Lowest energy at 8 flux quanta per cell in a hexagonal lattice with plane group p31m

A spinless charge in the infinite plane has H = (−i∇ − A)² + V, with

V = −0.2 C₁ − 0.2 C₂
C₁ = sin(2x − y) − sin(x − 2y) − sin(x + y)
C₂ = cos 2x + cos 2y + cos(2x − 2y)

The coordinates are the phases bᵢ·r of the cell's reciprocal basis, so ∇² = ∂x² + ∂x∂y + ∂y², with energies in units of ħ²b₁²/2m. Reciprocal vectors G = (h, j) have integer entries, and |G|² = h² + hj + j². Lengths are in units of 1/b₁. The field B = curl A is uniform, and B times the cell's area is 2π × 8. Bound the bottom E₀ of the spectrum.

Bounds are rounded outwards (lower ones down, upper ones up) unless marked ≈, and the factors exp(−X/2) and √(1 − exp(−X)) below are rounded up. Percentages come from the printed numbers.

The cell's area is 4π²/√0.75, so B ≈ 1.1026578, and without V the Landau levels are (2n + 1)B. Term by term V ≥ −(0.2×3 + 0.2×3) = −1.2, and subdividing the cell proves V ≥ v = −0.78. Hence E₀ ≥ B + v ≥ 0.322. By the diamagnetic inequality, E₀ is also at least its value with no field, which plane waves put above −0.036. To mix the two, let K = (−i∇ − A)² ≥ B and write H = 0.8K + (0.2K + V). The bracket is at least the bottom of −0.2∇² + V, which plane waves put above −0.177. So E₀ ≥ 0.8B − 0.177 ≥ 0.705, better than either.

Let P project on the lowest Landau level. It turns a wave exp(iG·r) into exp(−X/2) times a unitary, with X = |G|²/2B. These are the waves of V and V²:

wave | G² | sum of coefficients' sizes ≤ | X | exp(−X/2) ≤
C₁ | 3 | 3 | 1.36 | 0.507
C₂ | 4 | 3 | 1.814 | 0.404
C₃ = cos(2x − y) + cos(x − 2y) + cos(x + y) | 3 | 3 | 1.36 | 0.507
C₄ = sin(3x − 2y) + sin(3x − y) − sin(2x − 3y) − sin(2x + y) − sin(x − 3y) − sin(x + 2y) | 7 | 6 | 3.17 | 0.205
C₅ = cos 3x + cos 3y + cos(3x − 3y) | 9 | 3 | 4.081 | 0.130
C₆ = cos(4x − 2y) + cos(2x − 4y) + cos(2x + 2y) | 12 | 3 | 5.44 | 0.066
C₇ = sin(4x − 3y) + sin(4x − y) − sin(3x − 4y) − sin(3x + y) − sin(x − 4y) − sin(x + 3y) | 13 | 6 | 5.89 | 0.053
C₈ = cos 4x + cos 4y + cos(4x − 4y) | 16 | 3 | 7.26 | 0.027

So ‖PVP‖ ≤ 0.6×0.507 + 0.6×0.404 = 0.5466. Each wave leaks out of the level with amplitude √(1 − exp(−X)), so the squared coupling to higher levels is at most (0.6×0.863 + 0.6×0.915)² ≤ 1.139. It's also at most ‖PV²P‖, and
V² = 0.12 + 0.04 C₂ − 0.04 C₃ − 0.04 C₄ + 0.04 C₅ + 0.02 C₆ + 0.04 C₇ + 0.02 C₈
makes that at most 0.12 + 0.12×0.404 + 0.12×0.507 + 0.24×0.205 + 0.12×0.13 + 0.06×0.066 + 0.24×0.053 + 0.06×0.027 ≤ 0.313. The two blocks of H are at least B − 0.5466 ≥ 0.5560 and 3B + v ≥ 2.5279. The 2×2 matrix with that diagonal and squared coupling 0.313 gives E₀ ≥ 0.408, which is no improvement. From above, the level's Gaussian state damps each wave by exp(−X). Centred at (0, 7/6)π, where C₁ ≈ 1.87 and C₂ ≈ 2.00, it gives E₀ ≤ 0.942.

The unitaries for (1, 0) and (0, 1) commute up to exp(±2πi × 1/8), so they reduce to 8×8 clock and shift matrices, times phases exp(iθ₁) and exp(iθ₂). Now let P keep N levels. At each θ, Ritz's method gives an upper bound. Any E < (2N + 1)B + v is a lower one if no eigenvalue falls below it on subtracting [PV²P − (PVP)²]/[(2N + 1)B + v − E] (Schur). The best state's energy is stationary in θ, so a grid of half-spacing δ misses it by at most ½Σ|V(G)|(|h| + |j|)²δ² ≈ 4.60δ², an allowance that the lower bounds include.

N | (2N + 1)B + v | E₀ ≥ | E₀ ≤ | width/(B − E₀) | allowance for θ | time
1 | 2.53 | 0.825 | 0.882 | 24% | 0.00024 | 0.3 s
2 | 4.73 | 0.855 | 0.879 | 9.9% | 0.00024 | 0.4 s
4 | 9.14 | 0.85993 | 0.86061 | 0.28% | 2.7×10⁻⁵ | 1.1 s
8 | 17.97 | 0.860099 | 0.860134 | 0.014% | 2.7×10⁻⁵ | 3.1 s

So 0.860099 ≤ E₀ ≤ 0.860134, and the lattice lowers the energy by between 0.242523 and 0.242559. The table's percentages take B − E₀ as 0.242523. The lowest level's upper bound alone finds 91% of the proved 0.242523. At other fields:

flux quanta | B | E₀ | B − E₀
0 | 0 | [−0.036, −0.035] | [0.035, 0.036]
4 | 0.5513 | [0.408, 0.410] | [0.141, 0.144]
8 | 1.1026578 | [0.860099, 0.860134] | [0.242523, 0.242559]
16 | 2.2053 | [1.832, 1.833] | [0.372, 0.374]